A moment bootstrap for the extended Hubbard model on the triangular lattice at n = 1

Spin-½ electrons move on an infinite two-dimensional lattice. The bond vectors, in the lattice basis, are (1,0), (0,1), (1,1). Each site has six bonds.

  H = Σ_bonds [−t T_ij + V q_i q_j] + Σ_sites (U/2) q_i²,

with T_ij = Σ_σ (c†_iσ c_jσ + h.c.) and q_i = n_i − 1. Here t = 1, V = 1.5 and U = 6. There is n = 1 electron per site, and e is the ground-state energy per site. Which families of operators raise the lower bound on e most?

Bounds on e are rounded outwards (lower ones down, upper ones up). Gaps and percentages come from the rounded bounds.

For any operators O_a, the matrix ⟨O_a† O_b⟩ is positive semidefinite. The expectation values (moments) of a ground state averaged over the symmetries of H obey this. So the least energy of all symmetric moments that do, and that have the given density, is a lower bound, which a sum of squares certifies. Sites are named by position, so 10 is the site at (1,0). The equation of motion
  [c↑(11), H] = −[c↑(00) + c↑(01) + c↑(10) + c↑(12) + c↑(21) + c↑(22)] + 6(n↓(11) − ½) c↑(11) + 1.5 [q(00) + q(01) + q(10) + q(12) + q(21) + q(22)] c↑(11)
suggests which O to try.

Positive density matrices on single bonds, kept throughout, give e ≥ −6.7967. At that optimum the amplitudes g = ⟨c†_i↑ c_j↑⟩ around a site have Σg² = 6 × 0.4961² ≈ 1.477, above Pauli's limit ⟨n↑⟩(1 − ⟨n↑⟩) = 0.500 × 0.500 ≈ 0.250. Operators are taken from windows: those of radius 0 to 2, counted in bonds, around the site 00 hold 1, 7 and 19 sites. Taking as O every c_i and c†_i in the largest window gives −3.5536. That optimum has Σg² = 6 × 0.175² ≈ 0.184. The site is empty, spin up, spin down or doubly occupied with probabilities 0.484, 0.016, 0.016 and 0.484, for which Cauchy–Schwarz allows 0.016(√0.484 + √0.484)² ≈ 0.031, so no state has these moments. Adding b_iσ = (2n_i,−σ − 1)c_iσ gives −2.9917. With windows of radius 0, 1 and 2 this bound is −6.7967, −3.3118 and −2.9917.

Upper bounds come from trial states. Uncorrelated sites, filled at random so as to minimize just the on-site terms, have energy 0. A Hartree–Fock state in a quadrupled cell (local spins up to 0.33, hardly any net spin) gives e ≤ −0.8092. Separate strips holding 5/6 of the bonds, in matrix-product states of bond dimension 120, give e ≤ −0.7837. A gap is the distance from a lower bound to −0.8092, relative to the energy 0.8092 gained over the uncorrelated sites.

Each round now tries every remaining family and keeps the best. One-site operators fill the window of radius 2, and the others that of radius 1, which has 12 bonds. Here a pair i, j is a bond; a triple i, j, k is any three connected sites; l is two bonds from i; S is the spin. Adjoints and all spin components are included. The 4-site ρ is the density matrix of the sites 00 01 10 11. A ground state also has ⟨[H, O]⟩ = 0, which is tried for number-conserving O of low degree whose equation needs no new moments. Each entry is the rise of the rounded lower bound, in percent of the distance 2.1825 from −2.9917 to the upper bound, and 0 stands for anything under 0.05.
family | new moments at first | round 1 | round 2 | round 3 | round 4
{n_i, n_i², S_i, c†_i c_j} | 77 | 66.0 | 3.2 | 0.9 | 0.2
{c_i c_i, c_i c_j} | 30 | 21.6 | 0.2 | 0.8 | 0.1
q_i c_j | 54 | 71.9 | kept | kept | kept
S_i c_j | 64 | 6.1 | 2.4 | 2.5 | kept
c†_i c_j c_j | 55 | 0.9 | 0.9 | 0.8 | 0.5
S_i b_j | 64 | 7.1 | 0.5 | 0.8 | 0.2
c†_i c_j c_k | 498 | 0.1 | 3.4 | kept | kept
c†_i c_l | 24 | 0 | 0 | 0 | 0
S_i c_l | 66 | 0 | 0 | 0.4 | 0.3
4-site ρ | 261 | 63.8 | 1.0 | 0.6 | 0.2
⟨[H, O]⟩ = 0 | 0 | no equations | no equations | 0.2 | 0.1
Once q_i c_j is in, the gain from c†_i c_j c_k grows from 0.1% to 3.4%. Once c†_i c_j c_k is in, the gain from {c_i c_i, c_i c_j} grows from 0.2% to 0.8%. Most of what {n_i, n_i², S_i, c†_i c_j} offered in round 1 is also supplied by q_i c_j. Most of what 4-site ρ offered in round 1 is also supplied by q_i c_j.

In the ladder each row adds to those above it. The last columns are some uncertified means at one optimum. Sums and limits use their unrounded values.
added | moments | largest matrix | seconds for this solve alone | lower bound | gap | q_i² | T_ij | q_i q_j | S_i·S_j | Σg² | its Cauchy–Schwarz limit
bonds only | 10 | 4 | <0.1 | −6.7967 | 740% | 0.562 | 1.985 | −0.562 | −0.328 | 1.477 | 0.246
c_i | 17 | 19 | <0.1 | −3.5536 | 339% | 0.968 | 0.700 | −0.968 | −0.024 | 0.184 | 0.031
b_i | 31 | 38 | <0.1 | −2.9917 | 270% | 0.680 | 0.657 | −0.680 | −0.117 | 0.162 | 0.218
q_i c_j | 85 | 62 | <0.1 | −1.4231 | 76% | 0.304 | 0.626 | −0.102 | −0.256 | 0.147 | 0.212
c†_i c_j c_k | 614 | 188 | 8 | −1.3494 | 67% | 0.303 | 0.626 | −0.084 | −0.123 | 0.147 | 0.211
S_i c_j | 696 | 212 | 12 | −1.2948 | 60% | 0.315 | 0.624 | −0.082 | −0.077 | 0.146 | 0.216
c†_i c_j c_j | 769 | 236 | 16 | −1.2849 | 59% | 0.316 | 0.625 | −0.080 | −0.079 | 0.146 | 0.216
all the others at once | 1352 | 278 | 35 | −1.2688 | 57% | 0.334 | 0.635 | −0.082 | −0.067 | 0.151 | 0.222
A spin with six neighbours has Σ_j S_i·S_j ≥ −2. In the row 'q_i c_j', a site holds a spin with probability 0.696, which allows −1.392, yet the sum is −1.534. The later rows respect this to 0.01.

From the bound −1.2849 after round 4, leaving out q_i c_j costs 1.5265; c_i costs 0.2795; b_i costs 0.0767; c†_i c_j c_k costs 0.0695; S_i c_j costs 0.0479; c†_i c_j c_j costs 0.0099.

The gap 0.4596 of the best bound splits among the terms of H by the difference of their uncertified means:
term | coefficient per site | mean in the bound | in the best trial state | part of the gap
q_i² | 3 | 0.3341 | 0.2859 | −0.1446
T_ij | −3 | 0.6346 | 0.4968 | 0.4134
q_i q_j | 4.5 | −0.0816 | −0.0392 | 0.1908

Result: −1.2688 ≤ e ≤ −0.8092, a gap of 57%.